Raising a lower bound with cutting planes, one fixed square at a time: 6 electrons in 5 orbitals of Fe(CO)₃ with its C6–O7 bond stretched to 2.00 Å

Fe(CO)₃, trigonal planar at the metal, with its C6–O7 bond stretched from 1.15 to 2.00 Å. It lies in the yz plane. We keep 6 electrons in 5 atom-centred combinations of RHF/6-31G orbitals, and freeze the other 62. They are 1 = sp(C6→O7), 2 = p(O7→C6), 3 = py(O7), 4 = px(O7), 5 = px(C6).

Let a_p and b_p remove an up and a down electron from orbital p, and E_pq = a_p†a_q + b_p†b_q. Then H = Σ h_pq E_pq + ½ Σ (pq|rs) (E_pq E_rs − δ_qr E_ps) is defined by these rounded integrals, with h_pq = h_qp and (pq|rs) = (qp|rs) = (rs|pq). Any others are set to zero. That can drop small repulsion integrals, apart from their mean field, which we add to h. With that and the rounding, this H is only a model of the active space. Energies are in millihartree.
h11 = −2013, h22 = −3310, h33 = −3214, h44 = −3222, h55 = −1783, h12 = −39, h45 = −5
(11|11) = 598, (11|22) = 319, (11|33) = 287, (11|44) = 286, (11|55) = 533, (22|22) = 818, (22|33) = 712, (22|44) = 714, (22|55) = 267, (33|33) = 769, (33|44) = 695, (33|55) = 245, (44|44) = 775, (44|55) = 247, (55|55) = 603
(12|12) = 7, (13|13) = 2, (15|15) = 38, (23|23) = 41, (24|24) = 41, (25|25) = 2, (34|34) = 38
(11|12) = −8, (11|45) = −5, (22|12) = −29, (22|45) = −7, (33|12) = −26, (33|45) = −7, (44|12) = −26, (44|45) = −9, (55|12) = −10, (55|45) = −8
(12|45) = 2, (14|15) = 2, (15|24) = 4, (15|25) = −4

E₀ is the lowest energy of this finite-basis H for 6 electrons with total spin 0. ⟨H⟩ is linear in the moments γ_pq = ⟨E_pq⟩ and Γ(pq|rs) = ⟨E_pq E_rs⟩ − δ_qr γ_ps, the spin-free one- and two-electron reduced density matrices (RDMs). As H is real, we can take the state to be real, with γ_pq = γ_qp and Γ(pq|rs) = Γ(rs|pq) = Γ(qp|sr). Minimizing ⟨H⟩ over all values of the moments that meet a chosen set of necessary conditions is a semidefinite program, and gives a lower bound (the variational 2-RDM method, or bootstrap).

Our operators are the excitations E_pq, the triplet excitations M_pq = √6 b_p†a_q, the singlet pairs S_pq = b_q a_p + b_p a_q, the triplet pairs T_pq = √6 a_q a_p, the hole pairs S† and T†, and c_p = √2 a_p and c†. The square roots only clear fractions. Averaging a state over all directions of its spin leaves γ and Γ unchanged, so we always do so, for trial states too. Then γ and Γ determine the averages of our operators' products, through ⟨a_p†a_q⟩ = γ_pq/2, ⟨a_p†b_r†b_s a_q⟩ = [2Γ(pq|rs) + Γ(ps|rq)]/6 and ⟨a_p†a_r†a_s a_q⟩ = [Γ(pq|rs) − Γ(ps|rq)]/6, and the same with a and b exchanged.

The N-representability conditions that we impose are:
- Sum rules, two for the number of electrons and one for the total spin: Σ γ_pp = 6, Σ_r Γ(pq|rr) = 5γ_pq and Σ_r Γ(pr|rq) = −γ_pq.
- The square O†O has ⟨O†O⟩ ≥ 0 for every real combination O of the operators in a chosen basis, so that their moment matrix ⟨A†B⟩ is positive semidefinite. It has a block for each type of operator, and the constant 1 counts as type E. Complete blocks give the P (S, T), Q (S†, T†) and G (E, M) conditions.

For a cubic operator O, the three-body terms cancel in the anticommutator {O†, O} = O†O + OO†, which we take as its square. So ⟨{O†, O}⟩ ≥ 0 is one more condition on the same moments (Erdahl). Cubic operators in the basis get blocks of their own, with entries ⟨{A†, B}⟩. The blocks Ec and Ma hold the products E_pq c_r (spin 1/2) and M_pq a_r (spin 3/2), and if complete they give the T2 condition. Sc and Ta hold S_pq c_r (spin 1/2) and T_pq a_r (spin 3/2), and give T1. Not all are independent, as S_pq c_r + S_qr c_p + S_rp c_q = 0.

This H is small enough to diagonalize, so we do that first. To make a trial state, we take the main kets of the exact lowest state, and optimize and round their amplitudes. This trial state, which we don't normalize, gives an upper bound. In its kets, pq creates the singlet pair a_p†b_q† + a_q†b_p†, and pp creates a_p†b_p†.
ψ = 50|12 33 45⟩ + 37|22 33 45⟩ + 30|11 33 44⟩ + 27|12 33 44⟩ + 16|11 33 45⟩ + 11|15 24 33⟩ + 10|22 33 44⟩ + 10|22 33 55⟩ + 5|12 33 55⟩ − 4|11 22 33⟩ − 3|11 22 44⟩ − 2|33 44 55⟩
Its energy is U ≈ −10076.378. The orbitals hold 0.89, 1.11, 2.00, 1.16 and 0.84 electrons. By the gap we mean U minus the lower bound, and by a gain or loss a rise or fall of the lower bound. We also use E₀ to judge our progress and decide when to stop.

We start with every linear and quadratic operator in the basis. The bound is then −10089.27.

Instead of enlarging the basis, we now add cutting planes: single conditions ⟨{O†, O}⟩ ≥ 0, in which O has up to 5 terms with fixed coefficients. The most violated cut on a few operators is the lowest eigenvector of their moment matrix at the minimizer. We also try 1 − θ times that matrix plus θ times the trial state's, which favours an O that nearly annihilates ψ. The eigenvectors are scaled and rounded to integers.

If the square averages to −v at the minimizer and to s in ψ, then moving the minimizer a fraction v/(v + s) of the way to ψ satisfies the cut. So its gain has the ceiling gap × v/(v + s). At each step we search the cubic operators for small sets that give a violated cut, and shortlist up to ten by cheap estimates that use ψ. We make their cuts for θ = 0, 0.5, 0.8 and 0.95, and discard any that the minimizer satisfies. We try the rest by solving again, and keep the best. Those that we show or work through are picked afterwards: the winner, and a random sample that favours cuts from the same set. Choices are made before rounding, and ties or very near ties are broken arbitrarily. Gains, losses and computed bounds follow from the rounded gaps, so a very small gain or loss shows as zero. Moments, matrix entries, weights and other diagnostics are each rounded from unrounded values, so they can disagree in the last digits, or show as zero when small. Numbers are computed in floating point unless they are called proved. Proved bounds are rounded outwards, and the windows between them come from the printed numbers. By the minimizer we mean the optimal moments, taken near their analytic centre if they aren't unique.

The dual solution is a certificate: it writes ⟨H⟩ as the bound plus nonnegative terms, such as weighted squares. A term's slack is its value in ψ, so the slacks add up to the gap and show where the bound, or ψ, falls short. In a tight certificate, an operator's square can therefore have a large weight only if the operator nearly annihilates ψ. A certificate's split into squares isn't unique, so squares that we quote in different places can come from different splits.

Step 1. The gap is 12.89. We try 23 cuts, and show 6.
Slack in each block or other part of the certificate, leaving out any that rounds to zero: E 10.4, M 0.2, S 0.3, S† 1.5, T† 0.5.
The minimizer has Γ(12|45) = 0.92 (0.81 in ψ; coefficient 4 in ⟨H⟩, counting every term with this moment) and γ44 = 1.188 (1.163 in ψ). For A = S44c1, B = S25c4, C = S55c1 and D = S45c1,
⟨{A†, A}⟩ = 8 − 4γ11 − 8γ44 + 4Γ(11|44) + 4Γ(44|44) = 1.24
⟨{A†, B}⟩ = −2Γ(12|45) − 2Γ(15|42) = −1.089, ⟨{B†, B}⟩ = 4 − 2γ22 − 2γ44 − 2γ55 + Γ(22|44) + 2Γ(22|55) + 2Γ(25|52) + Γ(44|55) = 1.15
⟨{A†, C}⟩ = 4Γ(45|45) = 0.20, ⟨{B†, C}⟩ = 2Γ(14|52) = −0.183, ⟨{C†, C}⟩ = 8 − 4γ11 − 8γ55 + 4Γ(11|55) + 4Γ(55|55) = 0.44
⟨{A†, D}⟩ = −4γ45 + 2Γ(11|45) + 4Γ(44|45) = 0.78, ⟨{B†, D}⟩ = γ12 − Γ(12|55) + Γ(14|42) − Γ(15|52) = 0.09, ⟨{C†, D}⟩ = −4γ45 + 2Γ(11|45) + 4Γ(45|55) = −0.80, ⟨{D†, D}⟩ = 4 − 2γ11 − 2γ44 − 2γ55 + Γ(11|44) + Γ(11|55) + 2Γ(44|55) + 2Γ(45|54) = 3.09
In ψ, these entries are 0.995; −0.993, 1.28; 0.209, −0.346, 0.482; 0.615, 0.098, −0.76, 3.15.
θ | O | ⟨{O†, O}⟩ | in ψ | ceiling | gain
0 | 4A + 3B − 3C − 2D | −4.3 | 1.6 | 9.4 | 0.92
0.5 | 5A + 4B − 3C − 2D | −6.1 | 1.6 | 10.2 | 0.93
0.8 | 6A + 4B − 3C − 2D | −5.5 | 0.91 | 11.1 | 0.57
0.8 | 13 M12a5 + 10 M21a5 + 7 M12a4 + 7 M22a4 + 5 M22a5 | −24 | 0.7 | 12.5 | 0.60
0 | 5 M42a5 − 3 M24a5 + 3 M52a4 + 2 M51a5 − 2 M52a5 | −6.1 | 0.59 | 11.8 | 1.09
0.5 | 5 S22c1 + 5 S44c1 − 4 S55c1 + 3 S25c4 − 2 S45c1 | −12 | 1.1 | 11.8 | 1.33
We keep the square of 5 S22c1 + 5 S44c1 − 4 S55c1 + 3 S25c4 − 2 S45c1.

Step 2. The gap is 11.56. We try 19 cuts, and show 8.
The minimizer has Γ(12|45) = 0.91 (0.81 in ψ; coefficient 4 in ⟨H⟩) and γ44 = 1.22 (1.16 in ψ). For A = S55c2, B = S11c2, C = S14c5, D = S44c2 and F = S45c2,
⟨{A†, A}⟩ = 8 − 4γ22 − 8γ55 + 4Γ(22|55) + 4Γ(55|55) = 1.31
⟨{A†, B}⟩ = 4Γ(15|15) = −0.080, ⟨{B†, B}⟩ = 8 − 8γ11 − 4γ22 + 4Γ(11|11) + 4Γ(11|22) = 0.0005
⟨{A†, C}⟩ = −2Γ(12|45) − 2Γ(15|42) = −1.112, ⟨{B†, C}⟩ = 2Γ(14|25) = 0.0783, ⟨{C†, C}⟩ = 4 − 2γ11 − 2γ44 − 2γ55 + 2Γ(11|44) + Γ(11|55) + 2Γ(14|41) + Γ(44|55) = 1.177
⟨{A†, D}⟩ = 4Γ(45|45) = 0.133, ⟨{B†, D}⟩ = 4Γ(14|14) = 0.048, ⟨{C†, D}⟩ = 2Γ(14|52) = −0.22, ⟨{D†, D}⟩ = 8 − 4γ22 − 8γ44 + 4Γ(22|44) + 4Γ(44|44) = 0.62
⟨{A†, F}⟩ = −4γ45 + 2Γ(22|45) + 4Γ(45|55) = −0.855, ⟨{B†, F}⟩ = 4Γ(14|15) = −0.050, ⟨{C†, F}⟩ = γ12 − Γ(12|44) − Γ(14|42) + Γ(15|52) = −0.12, ⟨{D†, F}⟩ = −4γ45 + 2Γ(22|45) + 4Γ(44|45) = 0.83, ⟨{F†, F}⟩ = 4 − 2γ22 − 2γ44 − 2γ55 + Γ(22|44) + Γ(22|55) + 2Γ(44|55) + 2Γ(45|54) = 2.97
In ψ, these entries are 0.9902; −0.05645, 0.0164; −0.9933, 0.1033, 1.2797; 0.20888, −0.0226, −0.34634, 0.4872; −0.6148, −0.0655, −0.0978, 0.7616, 3.1532.
θ | O | ⟨{O†, O}⟩ | in ψ | ceiling | gain
0 | 4A + 3B + 3C − 2D + 2F | −3.7 | 1.9 | 7.6 | 0.37
0.5 | 7A + 6B + 5C − 4D + 3F | −12 | 3.1 | 9.2 | 0.40
0.8 | 7B + 5A + 3C − 3D + 2F | −6.8 | 1.1 | 10.0 | 0.30
0.95 | 19B − 2C − 2D + F | −5.8 | 2.1 | 8.5 | 0.03
0.5 | 6 M11a2 + 6 M21a2 + 3 M41a5 + 2 M52a5 | −5.2 | 0.34 | 10.9 | 0.42
0 | 3 M12a5 + 2 M12a4 + 2 M21a5 + 2 M22a4 + M22a5 | −1.7 | 0.54 | 8.8 | 0.28
0.8 | 7 M21a2 − 3 M42a5 − 3 M52a4 + 2 M52a5 + M41a5 | −4.4 | 0.15 | 11.2 | 0.66
0.5 | 6 S25c1 + 5 S11c4 − 5 S11c5 + 3 S22c5 − 2 S22c4 | −8.7 | 1.3 | 10.1 | 0.31
We keep the square of 7 M21a2 − 3 M42a5 − 3 M52a4 + 2 M52a5 + M41a5.

Step 3. The gap is 10.90. We try 19 cuts, and show 7.
Terms with most slack, taking at most one from each block: the square of E11 + 0.97 E55 + 0.34 E21 − 1.45 + … with weight 269 has 6.9.
The minimizer has Γ(11|44) = 1.21 (1.12 in ψ) and Γ(22|44) = 1.30 (1.21 in ψ). For A = M41a2 and B = M22a5,
⟨{A†, A}⟩ = 3γ44 + Γ(11|22) − 2Γ(11|44) − Γ(12|21) − Γ(14|41) − 2Γ(22|44) − Γ(24|42) = −0.0267
⟨{A†, B}⟩ = Γ(14|25) + 2Γ(15|24) = 0.098, ⟨{B†, B}⟩ = 3γ22 − 3Γ(22|22) − Γ(22|55) − 2Γ(25|52) = 1.72
In ψ, these entries are 0.00847; 0.0991, 1.607.
θ | O | ⟨{O†, O}⟩ | in ψ | ceiling | gain
0 | 12A − B | −4.5 | 0.45 | 9.9 | 0.34
0.8 | 13A − B | −5.3 | 0.46 | 10.0 | 0.36
0.95 | 14A − B | −6.3 | 0.49 | 10.1 | 0.37
0 | 14 M41a2 + M11a5 | −6.0 | 0.54 | 10.0 | 0.34
0.5 | 10 M12a5 + 7 M21a5 + 6 M12a4 + 6 M22a4 + 4 M22a5 | −14 | 1.7 | 9.7 | 0.13
0.95 | 15 M41a2 + M12a5 | −7.7 | 1.5 | 9.1 | 0.41
0 | 6 S55c2 + 4 S11c2 − 3 S45c1 − 2 S44c2 + 2 S45c2 | −6.7 | 2.3 | 8.1 | 0.26
We keep the square of 15 M41a2 + M12a5.

Step 4. The gap is 10.49. We try 19 cuts, and show 5.
The minimizer has Γ(12|45) = 0.90 (0.81 in ψ; coefficient 4 in ⟨H⟩) and Γ(45|54) = 0.67 (0.76 in ψ; coefficient 0 in ⟨H⟩). For A = S55c2, B = S45c1 and C = S45c2,
⟨{A†, A}⟩ = 8 − 4γ22 − 8γ55 + 4Γ(22|55) + 4Γ(55|55) = 1.205
⟨{A†, B}⟩ = 2Γ(12|45) = 1.796, ⟨{B†, B}⟩ = 4 − 2γ11 − 2γ44 − 2γ55 + Γ(11|44) + Γ(11|55) + 2Γ(44|55) + 2Γ(45|54) = 2.952
⟨{A†, C}⟩ = −4γ45 + 2Γ(22|45) + 4Γ(45|55) = −0.747, ⟨{B†, C}⟩ = −2γ12 + Γ(12|44) + Γ(12|55) = 0.04, ⟨{C†, C}⟩ = 4 − 2γ22 − 2γ44 − 2γ55 + Γ(22|44) + Γ(22|55) + 2Γ(44|55) + 2Γ(45|54) = 2.97
In ψ, these entries are 0.9902; 1.614, 3.153; −0.6148, 0, 3.153.
θ | O | ⟨{O†, O}⟩ | in ψ | ceiling | gain
0 | 8A − 5B + 2C | −5.6 | 6.0 | 5.1 | 0.07
0.5 | 9A − 5B + 2C | −6.0 | 4.3 | 6.1 | 0.06
0.95 | 10A − 5B + 2C | −4.1 | 4.5 | 5.0 | 0.02
0.5 | 6 S55c2 + 4 S11c2 − 3 S45c1 − 2 S44c2 + 2 S45c2 | −6.9 | 2.3 | 7.9 | 0.24
0 | 7 S55c2 − 4 S45c1 − 2 S44c2 + 2 S45c2 | −6.0 | 3.6 | 6.6 | 0.11
We keep the square of 6 S55c2 + 4 S11c2 − 3 S45c1 − 2 S44c2 + 2 S45c2. To see why S55c2 and S45c1 go together, note that (S55c2)†|11 33 44⟩ = (S45c1)†|12 33 45⟩. These kets have amplitudes 30 and 50 in ψ, so they cancel in the adjoint of S55c2 − 0.6 S45c1. Its square averages to 0.19 in ψ, against 1.0 for S55c2 alone.

Step 5. The gap is 10.25. We try 20 cuts, and show 6.
The minimizer has Γ(12|21) = 0.67 (0.64 in ψ; coefficient 7 in ⟨H⟩) and Γ(15|51) = −0.45 (−0.51 in ψ; coefficient 38 in ⟨H⟩). For A = M22a5 and B = M11a5,
⟨{A†, A}⟩ = 3γ22 − 3Γ(22|22) − Γ(22|55) − 2Γ(25|52) = 1.719
⟨{A†, B}⟩ = −Γ(11|22) − 2Γ(12|21) = −2.040, ⟨{B†, B}⟩ = 3γ11 − 3Γ(11|11) − Γ(11|55) − 2Γ(15|51) = 2.382
In ψ, these entries are 1.6072; −1.9705, 2.43624.
θ | O | ⟨{O†, O}⟩ | in ψ | ceiling | gain
0 | 6A + 5B | −1.0 | 0.54 | 6.7 | 0.05
0.8 | 5A + 4B | −0.51 | 0.34 | 6.2 | 0.04
0.95 | 5 E42c1 − 3 E41c2 − 2 E41c1 + 2 E42c2 | −1.7 | 0.45 | 8.1 | 0.06
0.8 | 4 M44a5 − 3 M22a5 − 2 M11a5 + M12a5 + M21a5 | −1.8 | 0.15 | 9.5 | 0.07
0 | 5 M21a2 + 3 M24a5 + 2 M41a5 + 2 M51a4 − 2 M52a4 | −2.9 | 0.89 | 7.8 | 0.16
0 | 9 S55c4 − S25c1 | −2.1 | 0.21 | 9.3 | 0.03
We keep the square of 5 M21a2 + 3 M24a5 + 2 M41a5 + 2 M51a4 − 2 M52a4.

Step 6. The gap is 10.09. We try 22 cuts, and show 5.
The minimizer has Γ(11|55) = 0.60 (0.66 in ψ). For A = S15c2, B = S25c1 and C = S11c4,
⟨{A†, A}⟩ = 4 − 2γ11 − 2γ22 − 2γ55 + Γ(11|22) + 2Γ(11|55) + 2Γ(15|51) + Γ(22|55) = 0.3654
⟨{A†, B}⟩ = −2 + γ11 + γ22 + γ55 − Γ(11|55) + Γ(12|21) − Γ(15|51) − Γ(22|55) − Γ(25|52) = 0.6348, ⟨{B†, B}⟩ = 4 − 2γ11 − 2γ22 − 2γ55 + Γ(11|22) + Γ(11|55) + 2Γ(22|55) + 2Γ(25|52) = 1.072
⟨{A†, C}⟩ = 2Γ(15|42) = −0.727, ⟨{B†, C}⟩ = −2Γ(12|45) − 2Γ(15|42) = −1.037, ⟨{C†, C}⟩ = 8 − 8γ11 − 4γ44 + 4Γ(11|11) + 4Γ(11|44) = 1.59
In ψ, these entries are 0.3277; 0.5885, 1.157; −0.621, −0.993, 1.49.
θ | O | ⟨{O†, O}⟩ | in ψ | ceiling | gain
0 | 5A − 2B + C | −0.81 | 0.30 | 7.4 | 0.07
0.5 | 9A − 3B + 2C | −2.4 | 0.70 | 7.8 | 0.07
0.8 | 11A − 4B + 2C | −3.5 | 0.90 | 8.0 | 0.06
0.8 | 17 M54a5 − 15 M33a4 + 8 M11a4 − 5 M12a5 − 2 M12a4 | −16 | 0.7 | 9.7 | 0.04
0.5 | 3 M41a2 − M44a5 | −0.15 | 0.011 | 9.4 | 0.28
We keep the square of 3 M41a2 − M44a5.

Step 7. The gap is 9.81. We try 19 cuts, and show 7.
The minimizer has Γ(11|55) = 0.60 (0.66 in ψ) and Γ(15|42) = −0.36 (−0.31 in ψ; coefficient 8 in ⟨H⟩). For A = S15c2, B = S12c5 and C = S11c4,
⟨{A†, A}⟩ = 4 − 2γ11 − 2γ22 − 2γ55 + Γ(11|22) + 2Γ(11|55) + 2Γ(15|51) + Γ(22|55) = 0.37225
⟨{A†, B}⟩ = −2 + γ11 + γ22 + γ55 − Γ(11|22) − Γ(11|55) − Γ(12|21) − Γ(15|51) + Γ(25|52) = −1.011, ⟨{B†, B}⟩ = 4 − 2γ11 − 2γ22 − 2γ55 + 2Γ(11|22) + Γ(11|55) + 2Γ(12|21) + Γ(22|55) = 2.714
⟨{A†, C}⟩ = 2Γ(15|42) = −0.729, ⟨{B†, C}⟩ = 2Γ(12|45) = 1.745, ⟨{C†, C}⟩ = 8 − 8γ11 − 4γ44 + 4Γ(11|11) + 4Γ(11|44) = 1.60
In ψ, these entries are 0.3277; −0.916, 2.66; −0.621, 1.614, 1.49.
θ | O | ⟨{O†, O}⟩ | in ψ | ceiling | gain
0 | 7A + 2B + C | −0.84 | 0.30 | 7.2 | 0.06
0.5 | 12A + 3B + 2C | −2.4 | 0.70 | 7.6 | 0.06
0.8 | 15A + 4B + 2C | −3.6 | 0.90 | 7.8 | 0.06
0.5 | 9 M11a2 − 5 M42a5 + 4 M41a4 + 3 M52a5 + 2 M41a5 | −5.8 | 0.25 | 9.4 | 0.16
0.95 | 13 M42a5 − 12 M11a2 − 8 M41a4 − 5 M52a5 | −12 | <0.1 | 9.8 | 0.10
0.8 | 12 M44a5 − 5 M22a5 + 3 M21a4 − M21a5 | −5.7 | 0.36 | 9.2 | 0.05
0.5 | 8 S15c2 + 2 S11c4 − 2 S25c1 − S11c5 | −2.4 | 0.24 | 8.9 | 0.12
We keep the square of 9 M11a2 − 5 M42a5 + 4 M41a4 + 3 M52a5 + 2 M41a5. Note that M11a2|15 24 33⟩ = −M52a5|12 33 45⟩. These kets have amplitudes 11 and 50 in ψ, so they cancel in M11a2 + 0.22 M52a5. Its square averages to 0.038 in ψ, against 0.10 for M11a2 alone.

Step 8. The gap is 9.65. We try 19 cuts, and show 6.
Slack by part: E 6.8, M 0.2, S 0.1, S† 1.9, T† 0.1, cuts 0.6.
The minimizer has Γ(44|44) = 0.39 (0.35 in ψ) and Γ(15|42) = −0.36 (−0.31 in ψ; coefficient 8 in ⟨H⟩). For A = M44a5, B = M41a2, C = M22a5 and D = M21a4,
⟨{A†, A}⟩ = 3γ44 − 3Γ(44|44) − Γ(44|55) − 2Γ(45|54) = 0.0618
⟨{A†, B}⟩ = Γ(14|25) − Γ(15|24) = 0.0405, ⟨{B†, B}⟩ = 3γ44 + Γ(11|22) − 2Γ(11|44) − Γ(12|21) − Γ(14|41) − 2Γ(22|44) − Γ(24|42) = 0.020
⟨{A†, C}⟩ = −Γ(22|44) − 2Γ(24|42) = 0.3294, ⟨{B†, C}⟩ = Γ(14|25) + 2Γ(15|24) = 0.103, ⟨{C†, C}⟩ = 3γ22 − 3Γ(22|22) − Γ(22|55) − 2Γ(25|52) = 1.68
⟨{A†, D}⟩ = Γ(12|45) + 2Γ(15|42) = 0.156, ⟨{B†, D}⟩ = −3Γ(24|24) = 0.072, ⟨{C†, D}⟩ = Γ(12|45) − Γ(15|42) = 1.23, ⟨{D†, D}⟩ = 3γ22 − 2Γ(11|22) + Γ(11|44) − Γ(12|21) − Γ(14|41) − 2Γ(22|44) − Γ(24|42) = 1.175
In ψ, these entries are 0.1025; 0.028, 0.0085; 0.363, 0.099, 1.607; 0.186, 0.059, 1.117, 1.11.
θ | O | ⟨{O†, O}⟩ | in ψ | ceiling | gain
0 | 8A − 4B − 3C + 2D | −2.8 | 0.36 | 8.6 | 0.13
0.8 | 9A − 7B − 3C + 2D | −3.9 | 0.29 | 9.0 | 0.14
0.95 | 15B − 11A + 3C − 2D | −6.3 | 0.17 | 9.4 | 0.14
0.95 | 6 M21a2 − 5 M11a2 − 3 M52a4 − 2 M41a4 | −1.7 | 0.25 | 8.4 | 0.07
0.8 | 13 M44a5 − 5 M22a5 + 3 M21a4 | −4.5 | 1.3 | 7.5 | 0.07
0 | 8 S55c4 − S25c1 | −1.0 | 0.23 | 7.8 | 0.02
We keep the square of 15 M41a2 − 11 M44a5 + 3 M22a5 − 2 M21a4. Note that M44a5|15 24 33⟩ = M22a5|12 33 45⟩. These kets have amplitudes 11 and 50 in ψ, so they cancel in M44a5 − 0.22 M22a5. Its square averages to 0.020 in ψ, against 0.10 for M44a5 alone.

Step 9. The gap is 9.51. We try 21 cuts, and show 6.
The minimizer has γ44 = 1.20 (1.16 in ψ). For A = S55c4 and B = S25c1,
⟨{A†, A}⟩ = 8 − 4γ44 − 8γ55 + 4Γ(44|55) + 4Γ(55|55) = 0.0051
⟨{A†, B}⟩ = 2Γ(14|25) = 0.1226, ⟨{B†, B}⟩ = 4 − 2γ11 − 2γ22 − 2γ55 + Γ(11|22) + Γ(11|55) + 2Γ(22|55) + 2Γ(25|52) = 1.083
In ψ, these entries are 0.0113; 0.1033, 1.157.
θ | O | ⟨{O†, O}⟩ | in ψ | ceiling | gain
0 | 8A − B | −0.55 | 0.23 | 6.7 | 0.00
0.5 | 9A − B | −0.71 | 0.21 | 7.3 | 0.00
0.8 | 10A − B | −0.86 | 0.22 | 7.6 | 0.00
0 | 7 M21a2 − 6 M11a2 − 3 M52a4 − 2 M41a4 | −2.4 | 0.53 | 7.8 | 0.07
0 | 10 M51a2 − 6 M41a2 + 2 M12a4 + M21a4 | −1.8 | 0.70 | 6.8 | 0.01
0 | 6 S11c2 − 4 S14c5 − 4 S44c1 + 4 S55c1 − 3 S25c4 | −2.3 | 2.9 | 4.2 | 0.01
We keep the square of 7 M21a2 − 6 M11a2 − 3 M52a4 − 2 M41a4. Note that M21a2|15 24 33⟩ = M41a4|12 33 45⟩. These kets have amplitudes 11 and 50 in ψ, so they cancel in M21a2 − 0.22 M41a4. Its square averages to 0.038 in ψ, against 0.10 for M21a2 alone.

Step 10. The gap is 9.44. We try 17 cuts, and show 7.
The minimizer has Γ(14|52) = −0.12 (−0.17 in ψ; coefficient 0 in ⟨H⟩) and Γ(22|22) = 0.435 (0.418 in ψ). For A = M21a2, B = M41a5, C = M51a4 and D = M52a4,
⟨{A†, A}⟩ = 3γ22 − Γ(11|22) − 2Γ(12|21) − 3Γ(22|22) = 0.0781
⟨{A†, B}⟩ = −Γ(22|45) − 2Γ(24|52) = −0.11346, ⟨{B†, B}⟩ = 3γ44 − 2Γ(11|44) + Γ(11|55) − Γ(14|41) − Γ(15|51) − 2Γ(44|55) − Γ(45|54) = 0.36853
⟨{A†, C}⟩ = −Γ(22|45) − 2Γ(24|52) = −0.11346, ⟨{B†, C}⟩ = −3Γ(45|45) = −0.15666, ⟨{C†, C}⟩ = 3γ55 + Γ(11|44) − 2Γ(11|55) − Γ(14|41) − Γ(15|51) − 2Γ(44|55) − Γ(45|54) = 0.88554
⟨{A†, D}⟩ = Γ(12|54) + 2Γ(14|52) = −0.01449, ⟨{B†, D}⟩ = 0, ⟨{C†, D}⟩ = Γ(12|44) − 2Γ(12|55) − Γ(14|42) − Γ(15|52) = 0.4123, ⟨{D†, D}⟩ = 3γ55 + Γ(22|44) − 2Γ(22|55) − Γ(24|42) − Γ(25|52) − 2Γ(44|55) − Γ(45|54) = 0.3692
In ψ, these entries are 0.1025; −0.1025, 0.362; −0.1025, −0.1567, 0.746; −0.0466, 0, 0.4361, 0.365.
θ | O | ⟨{O†, O}⟩ | in ψ | ceiling | gain
0 | 8A + 4B + 3C − 3D | −1.0 | 1.5 | 3.8 | 0.01
0.5 | 2A + B + C − D | −0.052 | 0.064 | 4.2 | 0.00
0.95 | 5A + 3B + 3C − 3D | −0.052 | 0.40 | 1.09 | 0.00
0 | 10 M21a5 + 10 M22a5 + 9 M12a5 − 9 M21a4 + 4 M22a4 | −8.8 | 6.3 | 5.5 | 0.06
0.8 | 15 S11c2 − 6 S55c2 + 4 S45c1 − S45c2 | −3.8 | 2.1 | 6.1 | 0.01
0 | 6 S11c5 − 5 S11c4 + 5 S12c5 − 5 S22c5 − 3 S14c2 | −2.2 | 2.4 | 4.5 | 0.02
0.8 | 11 S55c2 − 5 S45c1 − 4 S44c2 + 3 S45c2 | −3.2 | 4.0 | 4.2 | 0.01
We keep the square of 10 M21a5 + 10 M22a5 + 9 M12a5 − 9 M21a4 + 4 M22a4. Note that (M12a5)†|11 33 44⟩ = −(M22a4)†|12 33 45⟩. These kets have amplitudes 30 and 50 in ψ, so they cancel in the adjoint of M12a5 + 0.6 M22a4. Its square averages to 0.42 in ψ, against 1.1 for M12a5 alone.

With 10 cuts, the bound is −10085.76 and the gap is 9.38. We stop here, because our limited search finds no candidate that gains much, though a wider one might. These are the cuts' weights in the final certificate, and what each is now worth:
step | gain when added | weight now | loss if removed now
1 | 1.33 | 0.035 | 0.04
2 | 0.66 | 0.080 | 0.05
3 | 0.41 | 0 | 0.00
4 | 0.24 | 0.10 | 0.21
5 | 0.16 | 0.29 | 0.43
6 | 0.28 | 2.0 | 0.18
7 | 0.16 | 0.068 | 0.28
8 | 0.14 | 0.025 | 0.13
9 | 0.07 | 0.064 | 0.09
10 | 0.06 | 0.016 | 0.06
Putting the cuts' terms into the basis instead (25 more operators), so that the solver can choose the coefficients, leaves a gap of 9.02.

For comparison, we can always take the most violated cut that we find, with θ = 0. To offset the factors √6, we divide the violations in blocks Ma and Ta by 1.5 before comparing them. That gives these cuts and gaps: 2 S22c1 + 2 S44c1 − 2 S55c1 + S25c4 − S45c1 → 11.64; 6 S25c1 + 5 S11c4 − 4 S11c5 − 2 S22c4 + 2 S22c5 → 11.27; 5 S15c4 − 4 S11c2 + 3 S44c2 − 2 S14c5 − S45c2 → 11.06; 7 S15c2 − 4 S25c1 + 2 S24c1 + S22c4 → 10.84; 6 S55c2 + 4 S11c2 − 3 S44c2 − 3 S45c1 + 2 S45c2 → 10.61; 6 S22c1 + 4 S24c5 − 4 S55c2 − 3 S14c5 + 3 S44c2 → 10.49; 4 S24c5 + 4 S55c1 − 3 S14c5 − 3 S25c4 − 2 S44c1 → 10.34; 10 S11c2 − 2 S14c5 + S33c1 − S55c2 → 9.99; 8 S22c5 + 7 S15c2 − 6 S12c4 + 5 S22c4 − 4 S11c5 → 9.92; 5 S11c2 − 5 S55c2 − 4 S14c5 + 3 S25c4 + 3 S44c2 → 9.89. After as many cuts, the search above had 9.38.

Completing every cubic block would leave a gap of 4.43.

The sum-of-squares certificate for the conditions that we chose, rounded to rational numbers and verified in exact arithmetic, proves E₀ ≥ −10085.76.

With the trial state, we have proved −10085.76 ≤ E₀ ≤ −10076.37, a window of 9.39. Our earlier diagonalization gave E₀ ≈ −10076.68, so the lower bound is off by 9.08 and the upper by 0.31.